⁶⁰Zn in the p3/2–f5/2–p1/2–g9/2 shell model with a surface delta force

⁶⁰Zn is modelled as two protons and two neutrons outside an inert ⁵⁶Ni core, in the finite basis of the orbits 1p3/2, 0f5/2, 1p1/2 and 0g9/2 at ε = 0, 0.8, 1.1 and 3.5 MeV. They interact only through the surface delta force −4πA δ(Ω₁₂), with all radial integrals set to 1 and A = 0.4 MeV for pairs of isospin 0 and 0.25 MeV for isospin 1. Bound the ground-state energy E, the lowest of 4,897 levels.

Bounds are rounded outwards (lower ones down, upper ones up). Gaps come from the printed numbers, and each set of other percentages is rounded to sum to 100%, counting any unlisted rest.

Some diagonal elements of the interaction V, in MeV:
p3/2–p3/2, J = 0…3: −0.50, −0.48, −0.10, −0.48
p3/2–f5/2, J = 1…4: −1.44, −0.57, −0.30, −0.57 (T = 0) and 0, −0.09, 0, −0.29 (T = 1)
f5/2–f5/2, J = 0…5: −0.75, −0.65, −0.17, −0.37, −0.07, −0.57
Between J = 0 pairs in p3/2, f5/2, p1/2, g9/2, V ≈ [−0.50, −0.61, −0.35, −0.79; −0.61, −0.75, −0.43, −0.97; −0.35, −0.43, −0.25, −0.56; −0.79, −0.97, −0.56, −1.25].

Average over all determinants of protons (p3/2)², neutrons (p3/2)². Pair counts times means of the unrounded V, isospin 0 then 1, are 2.5·(−0.480) + 3.5·(−0.167) for p3/2–p3/2. With Σε = 0, this centroid gives E ≤ −1.78.

H is the sum over 6 pairs of V + (ε₁ + ε₂)/3, whose lowest eigenvalues, with their (J, T), are at least −2.434 (1⁺, 0), −1.801 (0⁺, 1), −1.260 (1⁺, 0) and −0.998 (2⁺, 0). So E ≥ 6·(−2.434) ≥ −14.61. By Yang's bound one pair state holds at most 4·42/(2·44) = 21/11 pairs, so filling the multiplets gives E ≥ (63/11)·(−2.434) + (3/11)·(−1.801) ≥ −14.44.

Minimizing ⟨H⟩ over two-body density matrices that obey necessary conditions gives a lower bound. Coupled to good angular momentum, the matrix has 133 entries. D, Q and G require ⟨O†O⟩ ≥ 0 for O = aa, a†a† and a†a, and T1 and T2 require ⟨O†O + OO†⟩ ≥ 0 for a†a†a† and a†a†a, in blocks labelled by the rank, parity and isospin of O. Where a row's optimum clearly violates a block not yet imposed, one is named.
conditions | blocks, largest size | E ≥ | gap | violated eigenvalue | time
D | 26, 6 | −14.61 | 192% | G(0⁺, 1): −0.31 | 50 ms
DQ | 52, 6 | −14.61 | 192% | G(0⁺, 1): −0.31 | 0.1 s
DG | 58, 9 | −7.10 | 21% | T2(3/2⁻, 1/2): −0.040 | 0.2 s
DQG | 84, 9 | −7.10 | 21% | T2(3/2⁻, 1/2): −0.040 | 0.2 s
+T1 | 130, 34 | −7.10 | 21% | T2(3/2⁻, 1/2): −0.040 | 1 s
+T2 | 181, 102 | −6.51 | 7.7% | – | 10 s
From above, Hartree–Fock (0.2 s) gives −4.07 and diagonalization in the better parity sector (2,533 states, 0.1 s) gives −6.17. So −6.51 ≤ E ≤ −6.17 MeV, with the lower bound from the +T2 row, whose own certificate isn't printed. Gaps to that upper bound are shares of 4.39 MeV, the trial state's gain below the centroid.

In the trial state, the DQG certificate's squares make up its gap of 0.93 MeV (G 62%, D 38%). Of its 32 G blocks, these matter most. Listed, from unrounded values, are the lowest eigenvalue at the DQ optimum, the MeV lost if the block is dropped, its squares' value in the trial state, and the main transitions in its leading square.
block | eigenvalue | loss | value | transitions
(1⁺, 0) | −0.30 | 1.1 | 0.09 | 99% g9/2→g9/2
(0⁺, 1) | −0.31 | 0.40 | 0.01 | 64% g9/2→g9/2, 18% f5/2→f5/2, 11% p3/2→p3/2
(3⁺, 0) | −0.28 | 0.15 | 0.15 | 99% g9/2→g9/2
(2⁺, 0) | −0.24 | 0.049 | 0.10 | 40% f5/2→p1/2, 31% p1/2→f5/2, 18% p1/2→p3/2
(3⁻, 0) | −0.04 | 0.041 | 0.05 | 85% g9/2→p3/2, 8% g9/2→f5/2, 6% p3/2→g9/2
(5⁻, 0) | −0.04 | 0.021 | 0.04 | 53% g9/2→p1/2, 26% g9/2→p3/2, 13% g9/2→f5/2
(2⁺, 1) | −0.29 | 0.0070 | 0.14 | 25% f5/2→f5/2, 15% f5/2→p1/2, 14% p1/2→p3/2

The orbits' occupations (uncertified), and the number of pairs in the fullest J = 0 isotriplet, with I the total spin:
optimum | p3/2 | f5/2 | p1/2 | g9/2 | pairs | ⟨I²⟩
DQ | 1.42 | 1.67 | 0.49 | 0.43 | <0.001 | −49.6
DQG | 1.55 | 1.64 | 0.59 | 0.22 | 0.60 | 0.01
+T1 | 1.55 | 1.64 | 0.59 | 0.22 | 0.60 | 0.01
+T2 | 1.86 | 1.40 | 0.54 | 0.20 | 0.97 | 0.4
Hartree–Fock | 2.02 | 1.28 | 0.70 | 0 | 0.58 | 18.3
diagonalization | 1.87 | 1.43 | 0.56 | 0.15 | 1.03 | 0

The lowest level of each of these spins, with the same H, has these two lower bounds and upper bound:
I | DQG | +T2 | E ≤
0 | −7.10 | −6.38 | −6.17
2 | −6.92 | −6.33 | −5.37
4 | −6.29 | −5.70 | −4.51
6 | −5.07 | −4.55 | −2.55
8 | −3.30 | −2.82 | −1.07
10 | −0.95 | −0.58 | 1.69
These figures can't order I = 2 against I = 0. Above the I = 0 level, I = 4 lies at 0.47 to 1.87, I = 6 lies at 1.62 to 3.83 and I = 8 lies at 3.35 to 5.31 MeV, and I = 10 lies above it too.